Building Bazley's bound for ¹Σ⁺ and ³Σ⁺ in two electrons on three charges 2/3 (line with spacings R and 5R/4, R = 4 bohr)

Two electrons move in the continuum around fixed point charges: X(1), X(2) and X(3) lie on a line in that order, with spacings R and 5R/4, where R = 4. In atomic units Ĥ = h₁ + h₂ + 1/r₁₂, with h = −∇²/2 − (2/3)/r_X(1) − (2/3)/r_X(2) − (2/3)/r_X(3). Energies omit the Coulomb energy among the centres, (4/9)/4 + (4/9)/5 + (4/9)/9 ≈ 0.249. The point group is C∞v, of whose rotations about the z axis only multiples of 45° are used to sort the states. In each of the sectors ¹Σ⁺ (totally symmetric) and ³Σ⁺, the levels are E₀ ≤ E₁ ≤ …, with each multiplet counted once. Which configurations carry the lower bound on E₀?

Bounds are rounded outwards (lower ones down, upper ones up), and M's diagonal is rounded up with a margin. Gaps and percentages come from the printed numbers.

The states of h below −0.092 are counted by the eigenvalues above 1 of its Birman–Schwinger kernel. Expanding that in 1518 Sturmians, with a bound on the rest, shows that eigenvalue number 32 is at most 0.977, so there are only 31: 11×σ + 6×π + 3×δ + φ. Gaussian orbitals |i⟩ approximate those, and 3×π + 5×σ + δ more, marked °, allow for correlation. Bounds on their residuals prove h ≥ Σ eᵢ|i⟩⟨i| − 0.092(1 − P), where P projects on all 44. These are the main ones used below, with their radius about the centre of charge, their mean inverse distance from each kind of centre (which shows where they sit) and their e:

orbital | √⟨r²⟩ | ⟨1/r_X(1)⟩ | ⟨1/r_X(2)⟩ | ⟨1/r_X(3)⟩ | e
1σ | 2.99 | 0.35 | 0.60 | 0.20 | −0.5395
2σ | 4.69 | 0.35 | 0.25 | 0.44 | −0.4423
3σ | 4.74 | 0.38 | 0.37 | 0.38 | −0.3859
1π | 4.96 | 0.20 | 0.26 | 0.17 | −0.2750
4σ | 6.6 | 0.17 | 0.22 | 0.16 | −0.2227
2π | 6.6 | 0.18 | 0.18 | 0.19 | −0.2061
5σ | 7.9 | 0.17 | 0.19 | 0.19 | −0.1918
9σ | 14 | 0.10 | 0.11 | 0.11 | −0.1099
12σ° | 6.8 | 0.21 | 0.30 | 0.26 | −0.0580

Without repulsion a configuration has its bare energy, the sum of its e. A state with an electron outside P is only known to lie above −0.5395 − 0.092 = −0.6315, a ceiling on every bound from these orbitals. Bazley's projection restores part of the repulsion: by Cauchy–Schwarz, 1/r₁₂ is at least the operator that is (Q r₁₂ Q)⁻¹ on a set Q of configurations and 0 elsewhere, so that replacement lowers every level. A bound is set either by an eigenvalue of the matrix inside Q or by something left outside. Q starts from the lowest configuration. Each later step adds the lowest one outside if that holds the bound down, and otherwise the one that gains most at that step. The first few give a certificate: with their bare energies D on a diagonal and a rounded matrix M ≥ Q r₁₂ Q, completing squares in D + M⁻¹ − x leaves as many negative ones as there are eigenvalues below x. That is done with the exact M⁻¹ and shown rounded, without terms under 0.0005, and rounding M and x can leave it a little below the table's row for the same configurations. The conclusions use each table's last row, and not these short certificates.

¹Σ⁺ has 16·17/2 (σ⊗σ) + 9·10/2 (π⊗π) + 4·5/2 (δ⊗δ) + 1·2/2 (φ⊗φ) = 192 configurations. From above, 256 correlated Gaussians give −0.8241, which leaves 0.2549 to recover from bare (1σ)².

added to Q | its bare energy | bound set by | E₀ ≥ | recovered
(1σ)² | −0.5395 − 0.5395 = −1.0790 | 1σ 2σ | −0.9818 | 38.1%
1σ 2σ | −0.5395 − 0.4423 = −0.9818 | 1σ 3σ | −0.9254 | 60.3%
1σ 3σ | −0.5395 − 0.3859 = −0.9254 | (2σ)² | −0.8846 | 76.3%
(2σ)² | −0.4423 − 0.4423 = −0.8846 | Q's matrix | −0.8298 | 97.8%
(1π)² | −0.2750 − 0.2750 = −0.5500 | Q's matrix | −0.8292 | 98.0%
1σ 12σ° | −0.5395 − 0.0580 = −0.5975 | Q's matrix | −0.8287 | 98.2%
1σ 4σ | −0.5395 − 0.2227 = −0.7622 | Q's matrix | −0.8283 | 98.4%
all 192 |  | Q's matrix | −0.8267 | 99.0%

For the first five, with x = −0.831:

rows of M | rows of M⁻¹, to four decimals | diagonal of D + M⁻¹ − x
3.58  −0.28  1.00  −0.79  −0.42 | 0.3025  0.0015  −0.0533  0.0262  0.0200 | 0.0545
−0.28  4.49  −1.15  0.58  0.08 | 0.0015  0.2377  0.0539  −0.0080  −0.0027 | 0.0869
1.00  −1.15  4.79  −1.70  −0.04 | −0.0533  0.0539  0.2554  0.0635  −0.0019 | 0.1610
−0.79  0.58  −1.70  5.68  −0.07 | 0.0262  −0.0080  0.0635  0.1996  0.0044 | 0.1460
−0.42  0.08  −0.04  −0.07  6.34 | 0.0200  −0.0027  −0.0019  0.0044  0.1591 | 0.4401

The quadratic form is about 0.440(v₅ + 0.045v₁ − 0.006v₂ − 0.004v₃ + 0.010v₄)² + 0.161(v₃ − 0.331v₁ + 0.335v₂ + 0.395v₄)² + 0.121(v₄ + 0.389v₁ − 0.242v₂)² + 0.0618(v₂ + 0.498v₁)² + 0.0023v₁². Outside Q nothing is below 2σ 3σ at −0.8282, so E₀ ≥ −0.831, against the table's −0.8292. Ignoring everything outside Q, (1σ)² alone, with its own ⟨r₁₂⟩, would give the false −1.0790 + 1/3.560 ≈ −0.798.

³Σ⁺ has 16·15/2 (σ⊗σ) + 9·8/2 (π⊗π) + 4·3/2 (δ⊗δ) = 162 configurations. From above, 256 correlated Gaussians give −0.8155, which leaves 0.1663 to recover from bare 1σ 2σ.

added to Q | its bare energy | bound set by | E₀ ≥ | recovered
1σ 2σ | −0.5395 − 0.4423 = −0.9818 | 1σ 3σ | −0.9254 | 33.9%
1σ 3σ | −0.5395 − 0.3859 = −0.9254 | 2σ 3σ | −0.8282 | 92.4%
2σ 3σ | −0.4423 − 0.3859 = −0.8282 | Q's matrix | −0.8199 | 97.4%
1σ 5σ | −0.5395 − 0.1918 = −0.7313 | Q's matrix | −0.8191 | 97.8%
1π 2π | −0.2750 − 0.2061 = −0.4811 | Q's matrix | −0.8189 | 98.0%
1σ 9σ | −0.5395 − 0.1099 = −0.6494 | Q's matrix | −0.8188 | 98.0%
3σ 5σ | −0.3859 − 0.1918 = −0.5777 | Q's matrix | −0.8186 | 98.1%
all 162 |  | Q's matrix | −0.8175 | 98.8%

For the first four, with x = −0.82:

rows of M | rows of M⁻¹, to four decimals | diagonal of D + M⁻¹ − x
6.06  −0.63  −1.69  −0.77 | 0.1790  0.0174  0.0368  0.0150 | 0.0172
−0.63  5.38  0.38  0.36 | 0.0174  0.1887  −0.0051  −0.0067 | 0.0833
−1.69  0.38  7.88  0.37 | 0.0368  −0.0051  0.1352  −0.0025 | 0.1270
−0.77  0.36  0.37  7.86 | 0.0150  −0.0067  −0.0025  0.1291 | 0.2178

The quadratic form is about 0.218(v₄ + 0.069v₁ − 0.031v₂ − 0.012v₃)² + 0.127(v₃ + 0.292v₁ − 0.041v₂)² + 0.0829(v₂ + 0.233v₁)² + 0.0009v₁². Outside Q nothing is below 1σ 4σ at −0.7622, so E₀ ≥ −0.82, against the table's −0.8191.

Taking out of the full Q every configuration with an orbital of one symmetry lowers the bounds by:

orbitals | ¹Σ⁺ | ³Σ⁺
σ | 0.2523 (to bare (1σ)²) | 0.1643 (to bare 1σ 2σ)
π | 0.0013 | 0.0004
δ | 0.0001 | under 0.0001
φ | under 0.0001 | unused

The full bounds took 32 s. In the vector that attains each (uncertified), the slack comes from the projected repulsion and from replacing h by e. Those two parts reach from the unrounded bound up to that vector's own true energy, and so need not add up to the gap to the Gaussians' upper bound. That gap is also given relative to the ionization energy (the ion's ground energy, from a separate trial function, less this level's upper bound: −0.538 + 0.824 = 0.286 for ¹Σ⁺, −0.538 + 0.815 = 0.277 for ³Σ⁺).

sector | leading weights | true − projected repulsion | ⟨h₁ + h₂⟩ − bare | gap
¹Σ⁺ | (1σ)² 0.453, 1σ 3σ 0.255, (2σ)² 0.142 | 0.1689 − 0.1676 = 0.0013 | 0.0017 | 0.0026 (0.91%)
³Σ⁺ | 1σ 2σ 0.850, 2σ 3σ 0.090, 1σ 3σ 0.049 | 0.1453 − 0.1449 = 0.0004 | 0.0016 | 0.0020 (0.72%)